Rydberg blockade on a 17-site patch of the Lieb lattice, at detuning Δ = 2

17 atoms sit on a square grid of spacing 1 (dots are empty):
  1  2  3  4  5  6  7
  .  8  .  9  . 10  .
 11 12 13 14 15 16 17
A radius of 1.6 blockades 30 pairs. No such pair may be doubly excited. In units of half the Rabi frequency, H = −Σ σˣᵢ − Δk on the allowed configurations, where k counts excited atoms and Δ = 2. Bound the lowest energy E₀.

Bounds, including those on Hψ/ψ, ⟨k⟩ and the cliques' levels, are rounded outwards (lower ones down, upper ones up). Widths come from the printed bounds.

Keeping the blockade only inside the cliques {1,2}, {3,4,9}, {5}, {6,7}, {8,12,13}, {10,16,17}, {11}, {14,15} enlarges the space, which can only lower the energy. Each clique is then a superatom whose drive grows as √size, with lowest level −(2 + √(4 + 4×3))/2 = −3, −(2 + √(4 + 4×2))/2 > −2.733 and −(2 + √(4 + 4×1))/2 > −2.415, so E₀ ≥ −3×3 − 3×2.733 − 2×2.415 = −22.029.

Off-diagonal elements are ≤ 0, so E₀ ≥ min Hψ/ψ for any ψ > 0 (Barta). The N(k) configurations with k excitations leave at most F(k) atoms free to be excited. Take ψ = 1.3ᵏ. Then Hψ/ψ (last column) is lowest for an excited set that leaves the most free:
k | N | such a set | its free atoms | F | −k/1.3 − 2k − 1.3F ≥
0 | 1 | {} | {1…17} | 17 | −22.1
1 | 17 | {1} | {3…7,9…17} | 14 | −20.97
2 | 106 | {1,11} | {3…7,9,10,13…17} | 12 | −21.14
3 | 309 | {1,3,11} | {5,6,7,10,13…17} | 9 | −20.01
4 | 456 | {1,3,5,7} | {11…17} | 7 | −20.18
5 | 348 | {1,3,5,7,11} | {13…17} | 5 | −20.35
6 | 130 | {1,3,5,7,11,13} | {15,16,17} | 3 | −20.52
7 | 20 | {1,3,5,7,11,13,15} | {17} | 1 | −20.69
8 | 1 | {1,3,5,7,11,13,15,17} | {} | 0 | −22.16
So this ψ gives E₀ ≥ −22.16. From above, ψ = 3.3ᵏ weights the rows by N×10.89ᵏ, mostly k = 5 (6.4%), k = 6 (25.9%), k = 7 (43.3%) and k = 8 (23.6%). The unrounded weights give ⟨k⟩ ≥ 6.825, so E₀ ≤ −(2 + 2/3.3)⟨k⟩ ≤ −17.78.

Now let ψ be any function of k. Barta gives E₀ ≥ −20.61 if every ratio r(k) = ψ(k+1)/ψ(k) has F(k)r(k) ≤ 20.61 − 2k − k/r(k−1). Rounding each down:
  r(0) = 20.61/17 → 1.212
  r(1) = (20.61 − 2 − 1/1.212)/14 → 1.27
  r(2) = (20.61 − 4 − 2/1.27)/12 → 1.252
  r(3) = (20.61 − 6 − 3/1.252)/9 → 1.357
  r(4) = (20.61 − 8 − 4/1.357)/7 → 1.38
  r(5) = (20.61 − 10 − 5/1.38)/5 → 1.397
  r(6) = (20.61 − 12 − 6/1.397)/3 → 1.438
  r(7) = (20.61 − 14 − 7/1.438)/1 → 1.742
and finally 20.61 − 16 − 8/1.742 ≈ 0.018 ≥ 0. This is a tridiagonal eigenproblem with squared off-diagonals (k+1)F(k) = 17, 28, 36, 36, 35, 30, 21, 8. Rayleigh's upper bound replaces F(k) by its mean (k+1)N(k+1)/N(k), giving 17, 2²×106/17 ≈ 24.9, 3²×309/106 ≈ 26.2, 4²×456/309 ≈ 23.6, 5²×348/456 ≈ 19.1, 6²×130/348 ≈ 13.4, 7²×20/130 ≈ 7.54, 8²×1/20 ≈ 3.20.

Or each excited atom brings its own factor:
atoms | neighbours | factor | true occupation ≈
1, 7, 11, 17 | 1: {2,8} | 1.9 | 0.84
2, 6, 12, 16 | 2: {1,3,8} | 0.73 | 0.004
4, 14 | 4: {3,5,9} | 0.73 | 0.005
3, 5, 13, 15 | 3: {2,4,8,9} | 1.9 | 0.84
8, 10 | 8: {1,2,3,11,12,13} | 0.21 | <0.0001
9 | 9: {3,4,5,13,14,15} | 0.21 | <0.0001
Of the 1388 configurations, none is worse than the first of these three:
  {8,9,10} excited, none free: −6 − 3/0.21 ≥ −20.286
  {4,8,10,14} excited, none free: −8 − 2/0.73 − 2/0.21 ≥ −20.264
  {2,9,10,12} excited, none free: −8 − 2/0.73 − 2/0.21 ≥ −20.264
So E₀ ≥ −20.286, against −22.16 with one factor.

Barta's and Rayleigh's bounds, each optimized separately, with parameters counted after symmetry and widths relative to the 3.3672 that driving provably gains below −16:
  ψ(k), from the two tridiagonal eigenvalues (8 parameters): [−20.6072, −17.9035], 80%
  a factor per excited atom (6 parameters): [−20.2120, −19.3636], 25%
  × a function of k (13 parameters): [−19.8247, −19.3642], 14%
  × a factor per free atom (18 parameters, 0.1 s): [−19.3930, −19.3670], 0.77%
  × pair factors at distance 2 in the blockade graph (30 parameters, 0.2 s): [−19.3876, −19.3670], 0.61%
  eigenvector (all 1388 configurations): [−19.3673, −19.3672]

Elsewhere ψ(k) gives [−3.70, −3.47] at Δ = −4, [−10.75, −8.83] at Δ = 0 and [−160.41, −160.16] at Δ = 20. For large Δ the ends approach −8Δ − 8/Δ and −8Δ − 3.20/Δ.